Ground-space overlaps and the gap of a qutrit chain with a matrix-product ground state

On an infinite chain with the states |0⟩, |1⟩, |2⟩, Ω has amplitudes ⋯A(s₁)A(s₂)⋯, where
A(0) = [[1,0,0], [0,2,0], [0,0,0]]
A(1) = [[1,0,0], [1,0,0], [0,0,0]]
A(2) = [[0,0,1], [0,0,0], [0,1,0]]
In H = Σhᵢ, each h projects 3 adjacent sites on the kernel of their density matrix in Ω. Bound the bulk gap Δ.

All bounds are rounded outwards (lower ones down, upper ones up). Percentages come from the printed bounds.

The entries of A(s₁)A(s₂)A(s₃) give the 3-site states that occur in Ω:
(1,1): |000⟩ + |001⟩ + |010⟩ + |011⟩ + |100⟩ + |101⟩ + |110⟩ + |111⟩ + |221⟩
(1,2): |022⟩ + |122⟩ + 2|220⟩
(1,3): |002⟩ + |012⟩ + |102⟩ + |112⟩
(2,1): 4|001⟩ + 2|010⟩ + 2|011⟩ + |100⟩ + |101⟩ + |110⟩ + |111⟩
(2,2): 8|000⟩ + |122⟩
(2,3): 2|012⟩ + |102⟩ + |112⟩
(3,1): 2|201⟩ + |210⟩ + |211⟩
(3,2): 4|200⟩
(3,3): |212⟩
They span 9 of 27 dimensions. Products of length 3 span all 3×3 matrices and 4 sites have exactly 9 zero-energy states. So on any longer stretch those differ only by their end indices, and Ω is the infinite chain's only one.

Lower bounds. Let εₘ be the least nonzero level of m consecutive terms with open ends. Terms more than 2 apart commute, so their products are ≥ 0, and ‖h‖ ≤ 1. Squaring the block and adding its translates, as Knabe did, then gives Δ ≥ (mεₘ − 2²)/(m − 2), which no length below makes positive. A semidefinite program also finds a γ for which H² − γH splits into positive m-term pieces and positive distant products, so Δ ≥ γ.
m | largest matrix | εₘ ≥ | unknowns in the program | γ | seconds
3 | 70 | 0.1002 | 459 | 0.0636 | 0.3
4 | 168 | 0.1043 | 4144 | 0.110 | 16
5 | 408 | 0.0999 | – | not run | 0.2

The transfer map E(X) = ΣA(s)XA(s)ᵀ is [[2,0,0,0,1], [1,2,0,0,0], [1,0,2,0,0], [1,0,0,4,0], [0,0,0,1,0]] on X₁₁,X₁₂,X₂₁,X₂₂,X₃₃ and [[0,1], [0,0]] on X₁₃,X₃₂ (likewise transposed). From x⁴(x − 2)²(x³ − 6x² + 8x − 1) = 0 its top eigenvalue is λ = 4.115, with left eigenvector L = diag(1, 2.115, 0.2430) and right R = [[1,0.4728,0], [0.4728,8.703,0], [0,0,2.115]]. The next in modulus is 2, so the correlation length is 1.39.

Inner products of n-site ground states are entries of Eⁿ, here block by block:
E²: [[4,0,0,1,2], [4,4,0,0,1], [4,0,4,0,1], [6,0,0,16,1], [1,0,0,4,0]]; [[0,0], [0,0]]
E³: [[9,0,0,6,4], [12,8,0,1,4], [12,0,8,1,4], [28,0,0,65,6], [6,0,0,16,1]]; [[0,0], [0,0]]
They fix δ = ‖G_XY G_YZ − G_XYZ‖, where G projects on the zero-energy states of adjacent stretches X, Y, Z. Following Fannes, Nachtergaele and Werner, cover the chain by blocks XY of m terms, s = |X| = |Z| sites apart. Each is at least εₘ(1 − G), and those projectors add up to an operator with gap at least 1 − 2δ. Averaging over the s placements gives Δ ≥ (s/m)εₘ(1 − 2δ):
3+2+3 sites: δ ≤ 0.689, no bound
3+3+3 sites: δ ≤ 0.465, Δ ≥ (3/4)·0.1043·0.07 ≥ 0.00547
4+3+4 sites: δ ≤ 0.438, Δ ≥ (4/5)·0.0999·0.124 ≥ 0.00991
Nachtergaele's martingale method instead sorts an excitation by the leftmost site Z at which it leaves the ground space. If YZ has n sites and m terms, X is infinite and δ√n < 1, then Δ ≥ εₘ(1 − δ√n)²/m:
∞+4+1 sites: δ ≤ 0.278, δ√5 ≤ 0.622, Δ ≥ 0.1002·0.378²/3 ≥ 0.00477
∞+5+1 sites: δ ≤ 0.164, δ√6 ≤ 0.402, Δ ≥ 0.1043·0.598²/4 ≥ 0.00932
∞+6+1 sites: δ ≤ 0.0923, δ√7 ≤ 0.245, Δ ≥ 0.0999·0.755²/5 ≥ 0.0113

One site has density matrix [[0.910,0.037,0], [0.037,0.038,0], [0,0,0.052]]. A single mode Σₓe^(ikx)(Oₓ − ⟨O⟩)Ω is orthogonal to Ω, so Δ is at most its energy f/S, where f and S are the Fourier sums over all x of ⟨O₀†HOₓ⟩ and of the connected Cₓ = ⟨O₀†Oₓ⟩. Cₓ and S come from unrounded values:
O | ⟨O⟩ | C₀, C₁, C₂ | f | k | S | Δ ≤
|0⟩⟨0| | 0.910 | 0.0816, 0.0473, 0.0275 | 0.07439 + 0.03076 cos k + 0.01352 cos 2k | 0 | 0.2724 | 0.436
|0⟩⟨1| | 0.0366 | 0.0367, 0.0142, 0.00924 | 0.03919 − 0.003162 cos k + 0.001715 cos 2k | 0 | 0.1074 | 0.352
|0⟩⟨2| | 0 | 0.0516, 0, 0.0125 | 0.0814 + 0.0251 cos 2k | 0 | 0.0767 | 1.39
|1⟩⟨0| | 0.0366 | 0.909, 0.0142, 0.00924 | 1.74 − 0.622 cos k − 0.000361 cos 2k | 0 | 0.980 | 1.15
|1⟩⟨1| | 0.0380 | 0.0366, 0.00779, 0.00304 | 0.0452 − 0.0126 cos k − 0.000619 cos 2k | 0 | 0.0627 | 0.511
|1⟩⟨2| | 0 | 0.0516, 0, 0.000341 | 0.123 + 0.000681 cos 2k | 0 | 0.0523 | 2.37
|2⟩⟨0| | 0 | 0.910, 0, 0.0125 | 1.16 + 0.0251 cos 2k | 0 | 0.935 | 1.27
|2⟩⟨1| | 0 | 0.0380, 0, 0.000341 | 0.0645 + 0.000681 cos 2k | 0 | 0.0387 | 1.69
|2⟩⟨2| | 0.0516 | 0.0489, 0.0231, −0.00229 | 0.03925 + 0.02266 cos k − 0.01659 cos 2k | 0 | 0.08578 | 0.529
Optimizing a plane wave of one tensor that replaces the A's on 1, 2, 3, 4 sites (18, 54, 162, 486 parameters, 2 s) gives Δ ≤ 0.130, 0.127, 0.125, 0.125 at k = 0.

So 0.110 ≤ Δ ≤ 0.125, a width of 12% of the upper bound. Overlapping blocks reach 7.9% of the upper bound, and the martingale method 9.0%.